Spectral gap of a quantum graph with twelve vertices and 14 wires

The wires are AB, AC, BE, DF, DG, EJ, FG, GK, HL of length 1; AD, BH, CE, CI, FH of length 3. The Hamiltonian is −d²/dx², with ψ continuous and outgoing slopes that add up to zero at each vertex, so λ₁ = 0. Bound the gap λ₂. Which wire's length matters most?

Bounds are rounded outwards (lower ones down, upper ones up). Percentages and ratios come from the printed bounds.

Cutting CI, EJ, GK or HL disconnects the graph, so rearrangement compares it only with an interval of the same length 24 (Nicaise): λ₂ ≥ π²/576 ≥ 0.0171.

From above, take ψ linear on each wire, with A = 4, B = 4, C = 7, D = −8, E = 6, F = −9, G = −9, H = −5, I = 12, J = 6, K = −10, L = −5.

wire | ℓ | ∫ψ′² | ∫ψ | ∫ψ²
AB | 1 | 0 | 4 | 16
AC | 1 | 9 | 11/2 | 31
AD | 3 | 48 | −6 | 48
BE | 1 | 4 | 5 | 76/3
BH | 3 | 27 | −3/2 | 21
CE | 3 | 1/3 | 39/2 | 127
CI | 3 | 25/3 | 57/2 | 277
DF | 1 | 1 | −17/2 | 217/3
DG | 1 | 1 | −17/2 | 217/3
EJ | 1 | 0 | 6 | 36
FG | 1 | 0 | −9 | 81
FH | 3 | 16/3 | −21 | 151
GK | 1 | 1 | −19/2 | 271/3
HL | 1 | 0 | −5 | 25
all | 24 | 105 | −1/2 | 3220/3

With its mean removed, λ₂ ≤ 105/(3220/3 − (−1/2)²/24) = 10080/103039 ≤ 0.09783.

On all such functions, ∫ψ′² − 0.096∫ψ² has the diagonal (2.173, 2.173, 1.443, 2.173, 2.173, 2.173, 2.904, 1.443, 0.2373, 0.968, 0.968, 0.968) and the off-diagonals −1.016 for ℓ = 1 and −0.3813 for ℓ = 3. Of its pivots 2.17, 1.70, 0.835, 2.03, 0.994, 1.64, 0.917, 0.813, −0.195, 1.24, 0.079, 0.017, one is negative, so these functions' gap exceeds 0.096. The rest of a general ψ vanishes at the vertices, adds its energy without a cross term, and costs at least π²/9. By Cauchy–Schwarz, 1/λ₂ ≤ 1/0.096 + 9/π², so λ₂ ≥ 0.08827. Dividing the wires into equal elements, the same two arguments give:

length | nodes | lower | upper | width/upper | time
1 | 22 | 0.09223 | 0.09311 | 0.95% | 2 ms
1/2 | 46 | 0.09235 | 0.09257 | 0.24% | 4 ms
1/4 | 94 | 0.092379 | 0.092434 | 0.060% | 9 ms
1/8 | 190 | 0.092386 | 0.092401 | 0.016% | 30 ms

On a wire of length ℓ, a solution of energy k² is fixed by its end values, which allows an exact count. The number of levels below k² is Σ⌊kℓ/π⌋ plus the number of negative Gaussian pivots of the vertex matrix with diagonal Σ cot kℓ and off-diagonals −1/sin kℓ.

Here every kℓ is below π, so only the pivots count.

k | pivots, A to L | count
0.30395 | 7.15, 5.59, 2.74, 6.66, 3.25, 5.40, 3.02, 2.62, −0.712, 3.86, 0.264, 0.00043 | 1
0.30396 | 7.15, 5.59, 2.74, 6.66, 3.25, 5.40, 3.02, 2.62, −0.712, 3.85, 0.264, −0.00031 | 2

The count alone gives 0.0923856 ≤ λ₂ ≤ 0.0923917, and its lower bound is 5.4 times the first one. The elements' best lower bound is sharper, so in all 0.092386 ≤ λ₂ ≤ 0.0923917.

Shortening a wire cannot lower λ₂. Here each in turn loses a length of 1/2.

wire | trial ψ at its vertices | new λ₂ ≥ | new λ₂ ≤ | change of midpoint
AD | 4, −8 | 0.099778 | 0.099780 | +8.0%
BH | 4, −5 | 0.096591 | 0.096592 | +4.5%
CI | 7, 12 | 0.097809 | 0.097811 | +5.9%
FH | −9, −5 | 0.095485 | 0.095486 | +3.4%
AC | 4, 7 | 0.10019 | 0.10020 | +8.4%
BE | 4, 6 | 0.095554 | 0.095555 | +3.4%
CE | 7, 6 | 0.094681 | 0.094683 | +2.5%
DF | −8, −9 | 0.095826 | 0.095827 | +3.7%
DG | −8, −9 | 0.096187 | 0.096188 | +4.1%
GK | −9, −10 | 0.095831 | 0.095832 | +3.7%
AB | 4, 4 | 0.092946 | 0.092947 | +0.60%
EJ | 6, 6 | 0.093753 | 0.093755 | +1.5%
FG | −9, −9 | 0.095657 | 0.095658 | +3.5%
HL | −5, −5 | 0.093543 | 0.093545 | +1.3%

Among these, the largest rise is 8.4%, for AC.